A local energy with a node for a linear rotor in an axial field

(a) A linear rotor has H = L² + V with V = −2 cos θ − cos²θ, in units of its rotational constant. E₀ < E₁ < … are its levels among functions of θ alone. Bound the excited level E₁.
(b) As in (a), with V = −2 cos θ − 6 cos²θ.
(c) As in (a), with V = −2 cos θ − 10 cos²θ.

Bounds are rounded outwards (lower ones down, upper ones up). Gaps and percentages come from the rounded numbers as printed.

(a) Here ∇²ψ = ψ″ + ψ′ cot θ, with weight sin θ. With c = cos θ ∈ [−1, 1], V = −c² − 2c.

Let ξ = P exp(−∫W dθ) have one node in 0 < θ < π. States that vanish at ξ's node form a subspace of codimension one, on which Barta's argument works on each side, so E₁ ≥ inf U with U = Hξ/ξ = V + div W − W² + (2WP′ − ∇²P)/P and div W = W′ + W cot θ. W is chosen to cancel the pole, and primes mean d/dθ.

Take P = c − 5/12 and W = (60/119) sin θ. Then
  2WP′ − ∇²P = 120c²/119 + 2c − 120/119 = (120c/119 + 288/119)(c − 5/12)
  V + div W − W² = −10561c²/14161 − 118c/119 − 3600/14161
  U = −10561c²/14161 + 2c/119 + 30672/14161
  U − 7/5 = −10561c²/14161 + 2c/119 + 54233/70805 = (c + 1)(10799/14161 − 10561c/14161) + 2/595 ≥ 0
so E₁ ≥ 7/5 = 1.4.

Upper bound. The eigenvalues of H on any two-dimensional subspace, its Ritz values, lie above E₀ and E₁ in turn. Take φ = 1 and the orthogonal χ = c. Matrix elements are taken as (g, Hh) = ∫(g′h′ + Vgh). Averaging over the normalized measure, ⟨cⁿ⁺²⟩/⟨cⁿ⟩ = (n + 1)/(n + 3) and odd moments vanish, so ⟨c²⟩ = 1/3 and ⟨c⁴⟩ = 1/5. Then
  (φ, Hφ) = ⟨−c² − 2c⟩ = −1/3
  (φ, Hχ) = ⟨−c³ − 2c²⟩ = −2/3
  (χ, Hχ) = ⟨−c⁴ − 2c³ − c² + 1⟩ = −1/5 − 1/3 + 1 = 7/15
  ‖χ‖² = ⟨c²⟩ = 1/3
The Ritz values solve (E + 1/3)(E − 7/5) = 4/3, so E₀ ≤ 8/15 − √((13/15)² + 4/3) = 8/15 − √469/15 < −0.91 and E₁ ≤ 8/15 + √((13/15)² + 4/3) = 8/15 + √469/15 < 1.98.

So 1.40 ≤ E₁ ≤ 1.98, a gap of 21% of the spacing E₁ − E₀ (2.80). Numerically (uncertified) E₁ ≈ 1.795. On the same scale the lower bound misses it by 14%, and the upper by 6.6%.

(b) With c = cos θ ∈ [−1, 1], V = −6c² − 2c.

Take P = c − 3/5 and W = (25c/16) sin θ. Then
  2WP′ − ∇²P = 25c³/8 − 9c/8 = (25c²/8 + 15c/8)(c − 3/5)
  V + div W − W² = 625c⁴/256 − 961c²/256 − 2c − 25/16
  U = 625c⁴/256 − 161c²/256 − c/8 − 25/16
  U + 27/16 = 625c⁴/256 − 161c²/256 − c/8 + 1/8 = (625/256)(c² − 1/5)² + (1/7)(c − 7/16)² + 367c²/1792 ≥ 0
so E₁ ≥ −27/16 > −1.69.

Upper bound. Take φ = 1 and the orthogonal χ = c. Averaging over the normalized measure, ⟨cⁿ⁺²⟩/⟨cⁿ⟩ = (n + 1)/(n + 3) and odd moments vanish, so ⟨c²⟩ = 1/3 and ⟨c⁴⟩ = 1/5. Then
  (φ, Hφ) = ⟨−6c² − 2c⟩ = −2
  (φ, Hχ) = ⟨−6c³ − 2c²⟩ = −2/3
  (χ, Hχ) = ⟨−6c⁴ − 2c³ − c² + 1⟩ = −6/5 − 1/3 + 1 = −8/15
  ‖χ‖² = ⟨c²⟩ = 1/3
The Ritz values solve (E + 2)(E + 8/5) = 4/3, so E₀ ≤ −9/5 − √((1/5)² + 4/3) = −9/5 − √309/15 < −2.97 and E₁ ≤ −9/5 + √((1/5)² + 4/3) = √309/15 − 9/5 < −0.62.

So −1.69 ≤ E₁ ≤ −0.62, a gap of 36% of the spacing E₁ − E₀ (2.96). Numerically (uncertified) E₁ ≈ −0.794. On the same scale the lower bound misses it by 30%, and the upper by 5.9%.

(c) With c = cos θ ∈ [−1, 1], V = −10c² − 2c.

Take P = c − 2/3 and W = (9c/5) sin θ. Then
  2WP′ − ∇²P = 18c³/5 − 8c/5 = (18c²/5 + 12c/5)(c − 2/3)
  V + div W − W² = 81c⁴/25 − 196c²/25 − 2c − 9/5
  U = 81c⁴/25 − 106c²/25 + 2c/5 − 9/5
  U + 317/90 = 81c⁴/25 − 106c²/25 + 2c/5 + 31/18 = (c + 5/6)²[(81/25)(c − 5/6)² + 11/50] + (1/25)(c + 5/12)² ≥ 0
so E₁ ≥ −317/90 > −3.53.

Upper bound. Take φ = 1 and the orthogonal χ = c. Averaging over the normalized measure, ⟨cⁿ⁺²⟩/⟨cⁿ⟩ = (n + 1)/(n + 3) and odd moments vanish, so ⟨c²⟩ = 1/3 and ⟨c⁴⟩ = 1/5. Then
  (φ, Hφ) = ⟨−10c² − 2c⟩ = −10/3
  (φ, Hχ) = ⟨−10c³ − 2c²⟩ = −2/3
  (χ, Hχ) = ⟨−10c⁴ − 2c³ − c² + 1⟩ = −2 − 1/3 + 1 = −4/3
  ‖χ‖² = ⟨c²⟩ = 1/3
The Ritz values solve (E + 10/3)(E + 4) = 4/3, so E₀ ≤ −11/3 − √((1/3)² + 4/3) = −11/3 − √13/3 < −4.86 and E₁ ≤ −11/3 + √((1/3)² + 4/3) = √13/3 − 11/3 < −2.46.

So −3.53 ≤ E₁ ≤ −2.46, a gap of 34% of the spacing E₁ − E₀ (3.19). Numerically (uncertified) E₁ ≈ −3.222. On the same scale the lower bound misses it by 9.7%, and the upper by 24%.